Two-electron density-matrix bounds for phosphine borane (H₃BPH₃), (8e, 8o)

The model geometry is C3v, with these bond lengths in Å: B–P 1.93; B–H1, B–H2, B–H3 1.22; P–H4, P–H5, P–H6 1.41. Angles: H1–B–P 104°, H4–P–B 118°. Dihedrals: H1–B–P–H4 −60°, H2–B–P–H4 180°. H is the Coulomb Hamiltonian of 8 electrons in the 8 natural orbitals of a ¹A′ CASSCF/def2-SVP solution, with 9 inner orbitals (7 a′, 2 a″) kept full. This finite model is defined by its integrals in double precision, and its lower bounds say nothing about the continuum.

Orbitals (Cs labels; main atomic weights; outer means beyond the valence shells):
1 (a′): σ(B–P, P–H); P 3s 59%, B 2p 16%
2 (a′): σ(B–P, P–H); P 3p 54%, H4/H5/H6 1s 29%
3 (a′): σ(P–H6); P 3p 44%, H6 1s 35%
4 (a″): σ(P–H4, P–H5); H4/H5 1s 53%, P 3p 44%
5 (a′): σ*(P–H); H4/H5/H6 1s 53%, P 3s 29%
6 (a′): σ*(P–H6); P 3p 51%, H6 1s 30%
7 (a″): σ*(P–H4, P–H5); P 3p 51%, H4/H5 1s 45%
8 (a′): partly outer

The determinant Φ with occupations |22220000⟩ lies at −368.7513 hartree. E is H's lowest singlet eigenvalue, in millihartree (mEh) from there, and −E will be called the correlation energy. How closely does each positivity condition bound E, and what does it forbid?

Energy bounds are rounded outwards (lower ones down, upper ones up). The gaps and percentages that follow come from the printed numbers, and are rounded down where marked ≥.

⟨H⟩ is linear in the one- and two-electron density matrices (the moments), so its minimum under conditions that every state obeys is a lower bound, here certified in interval arithmetic. The minimizing moments are called the optimum. With annihilators a, occupations n = a†a and their total N, ⟨B†B⟩ ≥ 0 for any linear combination B of monomials aa (D), a†a† (Q) or a†a (G). For aaa (T1) or a†aa (T2), the three-electron terms cancel in ⟨B†B + BB†⟩ ≥ 0. The moments are spin-invariant, and obey the sum rules ⟨X(N − 8)⟩ = ⟨XS_z⟩ = 0 for X = 1 or a†a. So the 8 electrons form 10 singlet and 18 triplet pairs, as do the 8 holes. The 616 distinct moments fill blocks of these sizes.
operators | A′ | A″
D, Q, spin 0 | 24 | 12
D, Q, spin 1 | 16 | 12
G, spin 0 | 40 | 24
G, spin 1 | 40 | 24
T1, spin 1/2 | 94 | 74
T1, spin 3/2 | 26 | 30
T2, spin 1/2 | 288 | 224
T2, spin 3/2 | 120 | 104

H couples Φ by V = 87 mEh to a function with occupations |22020200⟩ that lies Δ = 1364 above it, so those two alone reach about Δ/2 − √(V² + Δ²/4) = −5.5. Full CI (924 ¹A′ functions) gives a state Ψ with the leading weights |22220000⟩ 0.960, |22020200⟩ 0.0042, |22200020⟩ 0.0042, |20220002⟩ 0.0032, |21121100⟩ 0.0031, |21211010⟩ 0.0031 and occupations 1.990, 1.978, 1.975, 1.975, 0.023, 0.022, 0.022, 0.014. Ψ proves E ≤ −57.2944 and is numerically exact, so a lower bound's gap to that is its own slack. Among cheaper upper bounds, CISD (87 functions) gives −55.44, CISDT (299 functions) gives −55.83 and CISDTQ (625 functions) gives −57.273.

In the ladder, Pauli caps each spin orbital at one electron. An eigenvalue is the least value of a condition's mean square over B with coefficients of norm 1, and the last column has those below −10⁻⁵ of the next two conditions, at each optimum.
conditions | E ≥ | gap | gap over −E | seconds | eigenvalues
D | −2725 | 2667.7056 | 4656% | 0.1 | Q −1.9, G −5.5
D+Pauli | −1822 | 1764.7056 | 3080% | 0.1 | Q −1.0, G −2.5
DQ | −168.0 | 110.7056 | 193% | 0.2 | G −0.40, T1 −0.083
DG | −80.8 | 23.5056 | 41% | 0.2 | Q −0.024, T1 −0.026
DQG | −75.70 | 18.4056 | 32% | 0.2 | T1 −0.011, T2 −0.018
DQG+T1 | −60.65 | 3.3556 | 5.9% | 0.5 | T2 −0.0021
DQG+T2 | −57.4598 | 0.1654 | 0.29% | 4.7 | –
DQG+T1+T2 | −57.4598 | 0.1654 | 0.29% | 4.9 | –

D alone lets orbital 1 [σ(B–P, P–H)] hold 2.98 electrons, and Pauli closes 34% of the D gap.

The D+Pauli optimum violates Q, for example on orbital 1 [σ(B–P, P–H)]. For B = a†₁↑a†₁↓, B†B = (1−n₁↑)(1−n₁↓) = 1 − n₁↑ − n₁↓ + n₁↑n₁↓ has the mean 0.002 in Ψ, but −0.477 in that optimum. In all, Q closes 94% of the D+Pauli gap. Imposing this inequality alone gives E ≥ −1810, or 0.7% of the gain from Q.

The DQ optimum violates G, for example on orbitals 4 [σ(P–H4, P–H5)] and 7 [σ*(P–H4, P–H5)]. Take B₁ = a†₇↓a₄↓ and B₂ = a†₄↑a₇↑.
rounded mean of | Ψ | DQ
B₁†B₁ = n₄↓(1−n₇↓) = n₄↓ − n₄↓n₇↓ | 0.983 | 0.936
B₂†B₂ = (1−n₄↑)n₇↑ = n₇↑ − n₄↑n₇↑ | 0.007 | −0.005
B₁†B₂ = a†₄↓a₇↓a†₄↑a₇↑ = a†₄↑a†₄↓a₇↓a₇↑ | −0.065 | −0.166
The last column's −0.005 for B₂ is already impossible, and the cross term makes it worse. For B = B₁ + 4B₂, ⟨B†B⟩ = 0.936 − 16×0.005 − 8×0.166 = −0.472, against 0.575 in Ψ. In all, G closes 83% of the DQ gap. Imposing this 2×2 block alone gives E ≥ −167.7, or 0.3% of the gain from G. All of G on these 2 orbitals gives E ≥ −167.0, or 1.1% of that gain.

The DG optimum violates Q, for example on orbitals 1, 2 [σ(B–P, P–H)] and 8 [partly outer]. Take B₁ = a†₈↑a†₈↓, B₂ = a†₂↑a†₂↓ and B₃ = a†₁↑a†₁↓.
rounded mean of | Ψ | DG
B₁†B₁ = (1−n₈↑)(1−n₈↓) = 1 − n₈↑ − n₈↓ + n₈↑n₈↓ | 0.9911 | 0.9851
B₂†B₂ = (1−n₂↑)(1−n₂↓) = 1 − n₂↑ − n₂↓ + n₂↑n₂↓ | 0.0051 | 0.0098
B₃†B₃ = (1−n₁↑)(1−n₁↓) = 1 − n₁↑ − n₁↓ + n₁↑n₁↓ | 0.0022 | 0.0074
B₁†B₂ = a₈↓a₈↑a†₂↑a†₂↓ = a†₂↑a†₂↓a₈↓a₈↑ | −0.0571 | −0.0939
B₁†B₃ = a₈↓a₈↑a†₁↑a†₁↓ = a†₁↑a†₁↓a₈↓a₈↑ | −0.0290 | −0.0552
B₂†B₃ = a₂↓a₂↑a†₁↑a†₁↓ = a†₁↑a†₁↓a₂↓a₂↑ | 0.0027 | −0.0019
For B = B₁ + 6B₂ + 5B₃, the last column gives ⟨B†B⟩ = 0.9851 + 36×0.0098 + 25×0.0074 − 12×0.0939 − 10×0.0552 − 60×0.0019 = −0.2699, against 0.4165 in Ψ. In all, Q closes 22% of the DG gap. Imposing this 3×3 block alone gives E ≥ −80.6, or 3.9% of the gain from Q. All of Q on these 3 orbitals gives E ≥ −80.6, or 3.9% of that gain.

The DQG optimum violates T1, for example on orbitals 1, 2 [σ(B–P, P–H)] and 8 [partly outer]. Take B₁ = a₂↓a₂↑a₁↑ and B₂ = a₈↓a₈↑a₁↑ (braces are anticommutators).
rounded mean of | Ψ | DQG
{B₁†, B₁} = n₁↑n₂↑n₂↓ + (1−n₁↑)(1−n₂↑)(1−n₂↓) = 1 − n₁↑ − n₂↑ − n₂↓ + n₁↑n₂↑ + n₁↑n₂↓ + n₂↑n₂↓ | 0.9799 | 0.9881
{B₂†, B₂} = n₁↑n₈↑n₈↓ + (1−n₁↑)(1−n₈↑)(1−n₈↓) | 0.0062 | 0.0053
{B₁†, B₂} = [n₁↑ + (1−n₁↑)]a†₂↑a†₂↓a₈↓a₈↑ = a†₂↑a†₂↓a₈↓a₈↑ | −0.0571 | −0.0883
In the last column the cross term's size exceeds the Cauchy–Schwarz limit √(0.9881×0.0053) = 0.0724. For B = B₁ + 9B₂, ⟨B†B + BB†⟩ = 0.9881 + 81×0.0053 − 18×0.0883 = −0.1720, against 0.4543 in Ψ. In all, T1 closes 82% of the DQG gap. Imposing this 2×2 block alone gives E ≥ −75.61, or 0.6% of the gain from T1. All of T1 on these 3 orbitals gives E ≥ −75.38, or 2.1% of that gain.

The DQG optimum violates T2, for example on orbitals 1, 2 [σ(B–P, P–H)], 3 [σ(P–H6)] and 4 [σ(P–H4, P–H5)]. Take B₁ = a†₂↓a₄↑a₃↑ and B₂ = a†₁↓a₄↑a₃↑.
rounded mean of | Ψ | DQG
{B₁†, B₁} = (1−n₂↓)n₃↑n₄↑ + n₂↓(1−n₃↑)(1−n₄↑) = n₂↓ − n₂↓n₃↑ − n₂↓n₄↑ + n₃↑n₄↑ | 0.0065 | 0.0046
{B₂†, B₂} = (1−n₁↓)n₃↑n₄↑ + n₁↓(1−n₃↑)(1−n₄↑) | 0.0034 | −0.0006
{B₁†, B₂} = −[n₃↑n₄↑ − (1−n₃↑)(1−n₄↑)]a†₁↓a₂↓ = (1 − n₃↑ − n₄↑)a†₁↓a₂↓ | 0.0016 | 0.0036
The last column's −0.0006 for B₂ is already impossible, and the cross term makes it worse. For B = B₁ − B₂, ⟨B†B + BB†⟩ = 0.0046 − 0.0006 − 2×0.0036 = −0.0032, against 0.0067 in Ψ. In all, T2 closes 99.1% of the DQG gap. Imposing this 2×2 block alone gives E ≥ −75.64, or 0.3% of the gain from T2. All of T2 on these 4 orbitals gives E ≥ −74.90, or 4.4% of that gain.

The DQG+T1 optimum violates T2, for example on orbitals 1, 2 [σ(B–P, P–H)], 3 [σ(P–H6)], 4 [σ(P–H4, P–H5)], 6 [σ*(P–H6)] and 8 [partly outer]. Take B₁ = a†₆↓a₈↑a₃↑, B₂ = a†₃↓a₃↑a₂↑, B₃ = a†₄↓a₄↑a₂↑ and B₄ = a†₁↓a₂↑a₁↑, with {B₁†, B₃} = {B₁†, B₄} = 0.
rounded mean of | Ψ | DQG+T1
{B₁†, B₁} = n₃↑(1−n₆↓)n₈↑ + (1−n₃↑)n₆↓(1−n₈↑) = n₆↓ − n₃↑n₆↓ + n₃↑n₈↑ − n₆↓n₈↑ | 0.012806 | 0.013276
{B₂†, B₂} = n₂↑n₃↑(1−n₃↓) + (1−n₂↑)(1−n₃↑)n₃↓ | 0.003356 | 0.002876
{B₃†, B₃} = n₂↑n₄↑(1−n₄↓) + (1−n₂↑)(1−n₄↑)n₄↓ | 0.003356 | 0.002876
{B₄†, B₄} = n₁↑(1−n₁↓)n₂↑ + (1−n₁↑)n₁↓(1−n₂↑) | 0.001581 | 0.001089
{B₁†, B₂} = −[n₃↑ + (1−n₃↑)]a†₃↓a†₈↑a₆↓a₂↑ = −a†₃↓a†₈↑a₆↓a₂↑ | −0.002051 | −0.002197
{B₂†, B₃} = [n₂↑ + (1−n₂↑)]a†₃↑a†₄↓a₄↑a₃↓ = a†₃↑a†₄↓a₄↑a₃↓ | −0.002174 | −0.002039
{B₂†, B₄} = −[n₂↑ + (1−n₂↑)]a†₁↓a†₃↑a₃↓a₁↑ = −a†₁↓a†₃↑a₃↓a₁↑ | 0.000665 | 0.000649
{B₃†, B₄} = −[n₂↑ + (1−n₂↑)]a†₁↓a†₄↑a₄↓a₁↑ = −a†₁↓a†₄↑a₄↓a₁↑ | 0.000665 | 0.000649
For B = B₁ + 5B₂ + 4B₃ − 5B₄, the last column gives ⟨B†B + BB†⟩ = 0.013276 + 25×0.002876 + 16×0.002876 + 25×0.001089 − 10×0.002197 − 40×0.002039 − 50×0.000649 − 40×0.000649 = −0.003523, against 0.022607 in Ψ. In all, T2 closes 95% of the DQG+T1 gap. Imposing this 4×4 block alone gains next to nothing. All of T2 on these 6 orbitals gives E ≥ −60.57, or 2.5% of the gain from T2.

The optima's moments, here and above, are uncertified. In this selection, n with no arrow counts both spins, and S is an orbital's spin.
rounded mean of | Ψ | DQG+T1+T2 | DQG+T1 | DQG | DQ
n₁ | 1.990 | 1.990 | 1.990 | 1.976 | 1.941
n₂ | 1.978 | 1.978 | 1.977 | 1.973 | 1.941
n₃, n₄ | 1.975 | 1.975 | 1.973 | 1.972 | 1.942
n₅ | 0.023 | 0.023 | 0.024 | 0.027 | 0.059
n₆, n₇ | 0.022 | 0.023 | 0.024 | 0.028 | 0.058
n₈ | 0.014 | 0.014 | 0.016 | 0.026 | 0.059
a†₆↑a†₆↓a₃↓a₃↑ | −0.065 | −0.065 | −0.068 | −0.067 | −0.166
a†₈↑a†₈↓a₂↓a₂↑ | −0.057 | −0.057 | −0.061 | −0.088 | −0.183
a†₅↑a†₅↓a₃↓a₃↑ | −0.038 | −0.038 | −0.041 | −0.055 | −0.058
S₅·S₆ | −0.005 | −0.005 | −0.004 | −0.003 | −0.007

So −57.4598 ≤ E ≤ −57.2944. CISD provably holds at least 55.44/75.70 ≥ 73.2% of the correlation energy by DQG, and 55.44/57.4598 ≥ 96.4% by DQG+T1+T2.